Spin conditions in density-matrix bounds: FeSi, (8e, 8o)

The bond length is set to 2.13 Å. H is the Coulomb Hamiltonian of 8 electrons in the 8 natural orbitals of a CASSCF/cc-pVDZ solution, averaged equally over ³A₂ and ⁵A₂, with 16 inner orbitals (10 a₁, 3 b₁, 3 b₂) kept full. This finite model is defined by its integrals in double precision, and its lower bounds say nothing about the continuum.

Orbitals (C2v labels; main atomic weights):
1 (a₁): σ; Fe 3d 84%, Si 3p 14%
2 (b₁), 3 (b₂): π; Fe 3d 67%, Si 3p 31%
4 (a₁), 5 (a₂): Fe 3dδ
6 (b₁), 7 (b₂): π*; Si 3p 62%, Fe 3d 32%
8 (a₁): σ*; Fe 4s 40%, Si 3p 36%, non-valence 17%

The determinant Φ with occupations |22211000⟩ and unpaired spins up lies at −1551.0109 hartree. E is H's lowest triplet eigenvalue, in millihartree (mEh) from there, and −E will be called the correlation energy. How much does each way of imposing the spin tighten the lower bound, and can the bounds order the triplet and the quintet of this H?

Energy bounds are rounded outwards (lower ones down, upper ones up). The gaps and percentages that follow come from the printed numbers.

⟨H⟩ is linear in the one- and two-electron density matrices (the moments), so its minimum under conditions that every state obeys is a lower bound, here certified in interval arithmetic. The minimizing moments are called the optimum. With annihilators a, occupations n = a†a and their total N, ⟨B†B⟩ ≥ 0 for any linear combination B of monomials aa (D), a†a† (Q) or a†a (G). For aaa (T1) or a†aa (T2), the three-electron terms cancel in ⟨B†B + BB†⟩ ≥ 0. T2′ is ⟨B†B + CC†⟩ ≥ 0, where C is of type a†aa and B adds single annihilators to it.

Full CI (600 ³A₂ functions) gives a state Ψ with the leading weights |22211000⟩ 0.463, |22111010⟩ 0.111, |21211100⟩ 0.111, |21111110⟩ 0.065, |20211200⟩ 0.065, |22011020⟩ 0.065 and occupations 1.926, 1.559, 1.559, 1.001, 1.001, 0.441, 0.441, 0.071. With such a weight, Φ may lie well above the Hartree–Fock determinant, which would make relative gaps look smaller. Ψ proves E ≤ −311.22 and is numerically exact, so a lower bound's gap to that is its own slack. The lowest singlet (¹A₁, led by |22202000⟩ 0.353, |22220000⟩ 0.353) is at most −225.7, the lowest quintet (⁵A₂, led by |22111010⟩ 0.353, |21211100⟩ 0.353) is at most −284.37 and the lowest septet (⁷A₂, led by |21111110⟩ 0.976, |11111111⟩ 0.015) is at most −249.6.

With only ⟨X(N − 8)⟩ = 0, for X = 1 or a†a, every spin is admitted. ⟨X(S_z − 1)⟩ = 0 admits every S ≥ 1. ⟨S²⟩ = 2 on spin-averaged moments admits mixtures, such as 2/3 singlet and 1/3 quintet (2/3×0 + 1/3×6 = 2). Those trial states give 2/3×(−225.7) + 1/3×(−284.37) ≈ −245.3, which is above E, so this mixture does no harm. One can also fix ⟨S²⟩ together with any S_z of the triplet. In the top component, S_z = 1, which is Ψ's and has 5 ↑ and 3 ↓ electrons, ⟨S₋S₊⟩ = 2 − 1×2 = 0, so ⟨XS₊⟩ = 0 as well.

Lower bounds on E, with gaps over the correlation energy:
imposed | moments | DQG | DQG+T1 | DQG+T1+T2′ | seconds | ⟨S²⟩ at DQG
no spin | 319 | −353.9 (14%) | −344.3 (11%) | −321.31 (3.2%) | 0.2/0.4/2.2 | 1.60
S², averaged | 319 | −353.2 (13%) | −342.1 (9.9%) | −321.26 (3.2%) | 0.2/0.4/2.3 | 2.00
S_z = 1 alone | 804 | −341.3 (9.7%) | −332.4 (6.8%) | −316.70 (1.8%) | 0.8/1.7/12 | 2.30
S², S_z = 0 | 804 | −352.8 (13%) | −341.1 (9.6%) | −320.85 (3.1%) | 0.7/1.4/10 | 2.00
S², S_z = 1, S₊ | 804 | −338.2 (8.7%) | −329.77 (6.0%) | −315.07 (1.2%) | 0.8/2.1/12 | 2.00

The top component closes 36% of the averaged DQG gap.

With S_z = 1 alone, the DQG optimum breaks ⟨XS₊⟩ = 0 for X = a†₄↓a₄↑.
term of XS₊ | Ψ | that optimum
a†₁↑a†₄↓a₄↑a₁↓ | 0.000 | 0.019
a†₂↑a†₄↓a₄↑a₂↓ | −0.029 | −0.016
a†₃↑a†₄↓a₄↑a₃↓ | −0.029 | −0.016
n₄↓ − n₄↑n₄↓ | 0.076 | 0.134
a†₄↓a†₅↑a₅↓a₄↑ | 0.070 | 0.100
a†₄↓a†₆↑a₆↓a₄↑ | −0.041 | −0.017
a†₄↓a†₇↑a₇↓a₄↑ | −0.041 | −0.017
a†₄↓a†₈↑a₈↓a₄↑ | −0.006 | −0.011
sum | 0.000 | 0.176

Even in the top component, the DQG optimum violates T1, for example on orbitals 4, 5 [Fe 3dδ]. For B = a₅↓a₄↓a₄↑ (braces are anticommutators), {B†, B} = n₄↑n₄↓n₅↓ + (1−n₄↑)(1−n₄↓)(1−n₅↓) = 1 − n₄↑ − n₄↓ − n₅↓ + n₄↑n₄↓ + n₄↑n₅↓ + n₄↓n₅↓ has the rounded mean 0.000 in Ψ, but −0.008 in that optimum. Alone, this inequality gains next to nothing.

There too, the DQG optimum violates T2, for example on orbitals 1 [σ], 5 [Fe 3dδ] and 8 [σ*]. Take B₁ = a†₅↓a₈↓a₈↑ and B₂ = a†₅↑a₈↑a₁↑.
rounded mean of | Ψ | DQG
{B₁†, B₁} = (1−n₅↓)n₈↑n₈↓ + n₅↓(1−n₈↑)(1−n₈↓) = n₅↓ − n₅↓n₈↑ − n₅↓n₈↓ + n₈↑n₈↓ | 0.079 | 0.106
{B₂†, B₂} = n₁↑(1−n₅↑)n₈↑ + (1−n₁↑)n₅↑(1−n₈↑) | 0.006 | 0.000
{B₁†, B₂} = −[n₈↑ + (1−n₈↑)]a†₅↑a†₈↓a₅↓a₁↑ = −a†₅↑a†₈↓a₅↓a₁↑ | 0.017 | 0.026
In the last column B₂ has a mean square of about zero, which by Cauchy–Schwarz leaves no room for such a cross term. For B = B₁ − 3B₂, ⟨B†B + BB†⟩ = 0.106 + 9×0.000 − 6×0.026 = −0.050, against 0.031 in Ψ. Alone, this 2×2 block gains next to nothing.

With averaged moments, the DQG optimum violates T1, for example on orbitals 1 [σ] and 8 [σ*]. For B = a₈↑a₁↓a₁↑, {B†, B} = n₁↑n₁↓n₈↑ + (1−n₁↑)(1−n₁↓)(1−n₈↑) = 1 − n₁↑ − n₁↓ − n₈↑ + n₁↑n₁↓ + n₁↑n₈↑ + n₁↓n₈↑ has the rounded mean 0.000 in the averaged Ψ, but −0.011 in that optimum.

The quintet is bounded with averaged moments and ⟨S²⟩ = 6. With the top component's bounds and the two trial energies, that encloses its height above the triplet.
conditions | quintet ≥ | at least | at most
DQG | −327.7 | −327.7 − (−311.22) = −16.48 | −284.37 − (−338.2) = 53.83
DQG+T1 | −316.7 | −316.7 − (−311.22) = −5.48 | −284.37 − (−329.77) = 45.40
DQG+T1+T2′ | −302.34 | −302.34 − (−311.22) = 8.88 | −284.37 − (−315.07) = 30.70
DQG+T1+T2′ proves that the triplet is the lower of the two in these orbitals, and the last rung pins the splitting to a width of 21.82, or 81% of the trial energies' difference.